Spectral gap of a quantum graph with 13 vertices and 20 wires

The wires are AC, BJ, BK, DF, DI, EH, GL, HJ, JL of length 1; DE, HK, HL of length 2; AB, CD, CI, EG, FK of length 3; AK, FM, GI of length 4. The Hamiltonian is −d²/dx², with ψ continuous and outgoing slopes that add up to zero at each vertex, so λ₁ = 0. Bound the gap λ₂. Which wire's length matters most?

Bounds are rounded outwards (lower ones down, upper ones up). Percentages and ratios come from the printed bounds.

Cutting FM disconnects the graph, so rearrangement compares it only with an interval of the same length 42 (Nicaise): λ₂ ≥ π²/1764 ≥ 0.00559.

From above, take ψ linear on each wire, with A = −1, B = −2, C = 0, D = 1, E = −1, F = 3, G = −2, H = −2, I = 0, J = −2, K = −1, L = −2, M = 11.

wire | ℓ | ∫ψ′² | ∫ψ | ∫ψ²
AB | 3 | 1/3 | −9/2 | 7
AC | 1 | 1 | −1/2 | 1/3
AK | 4 | 0 | −4 | 4
BJ | 1 | 0 | −2 | 4
BK | 1 | 1 | −3/2 | 7/3
CD | 3 | 1/3 | 3/2 | 1
CI | 3 | 0 | 0 | 0
DE | 2 | 2 | 0 | 2/3
DF | 1 | 4 | 2 | 13/3
DI | 1 | 1 | 1/2 | 1/3
EG | 3 | 1/3 | −9/2 | 7
EH | 1 | 1 | −3/2 | 7/3
FK | 3 | 16/3 | 3 | 7
FM | 4 | 16 | 28 | 652/3
GI | 4 | 1 | −4 | 16/3
GL | 1 | 0 | −2 | 4
HJ | 1 | 0 | −2 | 4
HK | 2 | 1/2 | −3 | 14/3
HL | 2 | 0 | −4 | 8
JL | 1 | 0 | −2 | 4
all | 42 | 203/6 | −1/2 | 863/3

With its mean removed, λ₂ ≤ (203/6)/(863/3 − (−1/2)²/42) = 5684/48327 ≤ 0.1177.

On all such functions, ∫ψ′² − 0.111∫ψ² has the diagonal (1.287, 2.148, 1.408, 2.574, 1.611, 1.287, 1.287, 2.778, 1.287, 2.889, 1.713, 2.352, 0.102) and the off-diagonals −1.0185 for ℓ = 1, −0.537 for ℓ = 2, −0.3888 for ℓ = 3 and −0.324 for ℓ = 4. Of its pivots 1.29, 2.03, 0.555, 2.30, 1.49, 0.799, 1.18, 1.98, −0.519, 2.16, 2.23, 1.10, 0.0059, one is negative, so these functions' gap exceeds 0.111. The rest of a general ψ vanishes at the vertices, adds its energy without a cross term, and costs at least π²/16. By Cauchy–Schwarz, 1/λ₂ ≤ 1/0.111 + 16/π², so λ₂ ≥ 0.09407. Dividing the wires into equal elements, the same two arguments give:

length | nodes | lower | upper | width/upper | time
1 | 35 | 0.1006 | 0.1017 | 1.1% | 3 ms
1/2 | 77 | 0.10079 | 0.10105 | 0.26% | 7 ms
1/4 | 161 | 0.100825 | 0.100890 | 0.064% | 20 ms
1/8 | 329 | 0.100833 | 0.100851 | 0.018% | 80 ms

On a wire of length ℓ, a solution of energy k² is fixed by its end values, which allows an exact count. The number of levels below k² is Σ⌊kℓ/π⌋ plus the number of negative Gaussian pivots of the vertex matrix with diagonal Σ cot kℓ and off-diagonals −1/sin kℓ.

Here every kℓ is below π, so only the pivots count.

k | pivots, A to M | count
0.31754 | 4.06, 6.43, 1.80, 7.31, 4.72, 2.55, 3.73, 6.33, −1.47, 6.91, 7.47, 3.64, 5.0×10⁻⁵ | 1
0.31755 | 4.06, 6.43, 1.80, 7.31, 4.72, 2.55, 3.73, 6.33, −1.47, 6.91, 7.47, 3.64, −1.2×10⁻⁵ | 2

The count alone gives 0.1008316 ≤ λ₂ ≤ 0.1008381, and its lower bound is 18 times the first one. The elements' best lower bound is sharper, so in all 0.100833 ≤ λ₂ ≤ 0.1008381.

Shortening a wire cannot lower λ₂. Here each in turn loses a length of 1/2.

wire | trial ψ at its vertices | new λ₂ ≥ | new λ₂ ≤ | change of midpoint
FM | 3, 11 | 0.11865 | 0.11866 | +18%
FK | 3, −1 | 0.10417 | 0.10418 | +3.3%
DE | 1, −1 | 0.10260 | 0.10261 | +1.8%
DF | 1, 3 | 0.10938 | 0.10939 | +8.5%
GI | −2, 0 | 0.10144 | 0.10145 | +0.60%
AB | −1, −2 | 0.10118 | 0.10119 | +0.35%
AC | −1, 0 | 0.10142 | 0.10143 | +0.58%
BK | −2, −1 | 0.10161 | 0.10162 | +0.77%
CD | 0, 1 | 0.10124 | 0.10125 | +0.41%
DI | 1, 0 | 0.10207 | 0.10208 | +1.2%
EG | −1, −2 | 0.10137 | 0.10138 | +0.53%
EH | −1, −2 | 0.10147 | 0.10148 | +0.63%
HK | −2, −1 | 0.10133 | 0.10134 | +0.50%
AK | −1, −1 | 0.10107 | 0.10108 | +0.24%
BJ | −2, −2 | 0.10139 | 0.10140 | +0.55%
CI | 0, 0 | 0.10091 | 0.10092 | +0.08%
GL | −2, −2 | 0.10141 | 0.10142 | +0.57%
HJ | −2, −2 | 0.10133 | 0.10134 | +0.50%
HL | −2, −2 | 0.10141 | 0.10142 | +0.57%
JL | −2, −2 | 0.10142 | 0.10143 | +0.58%

Among these, the largest rise is 18%, for FM.